The dipole moment μ_y of HOCu from density matrices under an energy cap

HOCu lies in the yz plane, with z pointing from O to Cu and H on the +y side. It has O–H = 0.97 Å, O–Cu = 1.78 Å and ∠HOCu = 107°. Ĥ is the Coulomb Hamiltonian of 6 electrons (32 more are frozen) in 7 orbitals: 13a′² 5a″² 14a′² of Hartree–Fock (RHF) in def2-TZVP, and the span of their 4 most occupied MP2 natural virtuals. Its rounded integrals define a finite-basis problem, not the continuum one. Energies are in mEh, with totals counted from E(RHF) = −1714.385 Eh. The Fock levels are 13a′ −470 (58% on Cu), 5a″ −382 (90% on O), 14a′ −377 (67% on O), 15a′ 572, 16a′ 875, 6a″ 911 and 17a′ 1694. Percentages are uncertified weights of orbitals on atoms and, below, of vectors in excitations i → a of the RHF determinant (only the largest are listed).

ψ is the lowest of 260 ¹A′ states (in Cs), and A is the dipole moment μ_y, Σqy over all charges q, about the centre of nuclear charge (in D). Operators are projected on these states. Enclose ⟨A⟩ in ψ by semidefinite programs over the 365 elements of the one- and two-electron density matrices, given the electron number N, the spin S and an upper bound U on the energy. Bounds are rounded outwards. Widths are taken from the printed bounds; other table entries, intermediate steps and diagnostics use unrounded values.

The one-electron matrix of A has the rounded eigenvalues −2.22, −0.88, −0.23, 0.14, 0.18, 0.49, 1.15, and the frozen electrons add 1.22. Filling the unrounded ones from either end with 3 pairs gives A₋ = −5.5 ≤ A ≤ A₊ = 4.9. Shell by shell, RHF gives 1.2227 (frozen electrons) + 2×0.1211 (13a′) + 2×0.0152 (5a″) − 2×0.1304 (14a′) ≈ 1.234. Every state has ⟨O†O⟩ ≥ 0 for O ~ aa (D), a†a† (Q) and a†a (G), and ⟨O†O + OO†⟩ ≥ 0 for aaa (T1) and a†aa (T2). For O ~ a†a that keep its spin and spatial symmetry, the eigenstate ψ also obeys 11 Brillouin equations ⟨[Ĥ, O]⟩ = 0 (B) and, being the lowest, stability, ⟨[O†, [Ĥ, O]]⟩ ≥ 0 (St). So ⟨A⟩ lies between the extremes of A over all density matrices that pass these tests and have ⟨Ĥ⟩ ≤ U; no gap is needed. With U = −55.99, from full CI, verified dual solutions give these intervals, whose widths are in units of 0.0226, the distance from RHF's 1.2345 to the uncertified true 1.2119:
conditions | largest block | seconds | energy ≥ | ⟨A⟩ | width
D and occupations ≤ 2 | 18 | 0.19 | −988 | [−2.6, 3.2] | 260
DQ | 18 | 0.36 | −275 | [−0.5, 2.4] | 130
DQG | 29 | 0.62 | −59.3 | [1.02, 1.39] | 16
DQG + B | 29 | 0.58 | −59.3 | [1.178, 1.237] | 2.6
DQG + T1 + T2 | 185 | 11 | −56.12 | [1.176, 1.247] | 3.1
DQG + T1 + T2 + B | 185 | 11 | −56.12 | [1.206, 1.217] | 0.49

B removes 84% of the DQG width. It cannot raise the energy bound, since the relaxed set is closed under orbital rotations. T1 and T2 take the distance from that bound to U from 3.31 to 0.13, for which a square-root law predicts a width of 0.37×√(0.13/3.31) ≈ 0.073; it is 0.071. Keeping occupations between 0 and 2, DQG + B gives [1.14, 1.26] without D, [1.170, 1.241] without Q and [0.3, 1.6] without G.

On states of this N and S, with the squares O†O sorted by O's spin, the DQG certificates read, with rounded multipliers, A − 1.02 ⪰ 0.0291(U − Ĥ) + squares, whose mean in ψ includes 51% from singlet G, 17% from triplet D and 17% from triplet G; and 1.39 − A ⪰ 0.0267(U − Ĥ) + squares, whose mean in ψ includes 48% from singlet G, 21% from triplet D and 17% from triplet G. DQG's extreme one-electron density matrices (uncertified) differ most in:
element | of A | at the minimum | in ψ | at the maximum
14a′–16a′ | 0.68 | −0.056 | −0.006 | 0.042
13a′–16a′ | 0.68 | −0.022 | 0.014 | 0.049
14a′–15a′ | 0.48 | −0.035 | −0.005 | 0.027
13a′–17a′ | 0.62 | −0.022 | 0.002 | 0.028
The minimum has |⟨[Ĥ, O]⟩| = 97 for the rotation of 14a′ into 16a′, and a violated doublet T2 condition, led by a†(16a′) a(16a′) a(13a′). The maximum has |⟨[Ĥ, O]⟩| = 94 for the rotation of 13a′ into 16a′, and a violated doublet T2 condition, led by a†(16a′) a(16a′) a(13a′).

Looser caps give these intervals, beside the extremes over genuine states under the same cap:
cap U | all ¹A′ states (uncertified) | DQG | DQG + B | DQG + B + St
none | – | [−5.5, 4.9] | [−3.6, 3.3] | [−2.2, 1.7]
0 (RHF) | [0.4, 1.9] | [0.3, 2.0] | [1.01, 1.32] | [1.01, 1.32]
−54.6 (CISD) | [1.09, 1.33] | [0.99, 1.42] | [1.171, 1.242] | [1.171, 1.242]
−55.99 (full CI) | [1.201, 1.223] | [1.02, 1.39] | [1.178, 1.237] | [1.178, 1.237]

Under the RHF and CISD caps, DQG + B gives a narrower interval than perfect knowledge of which density matrices belong to states would. With no cap, B and St leave 38% of DQG's interval, and B alone 66%. The RHF value, 1.2345, is first excluded by DQG + T1 + T2 + B, and that proves that correlation in this space lowers ⟨A⟩ by 0.017 to 0.029 D. ⟨A⟩ is positive, as DQG is the first to prove.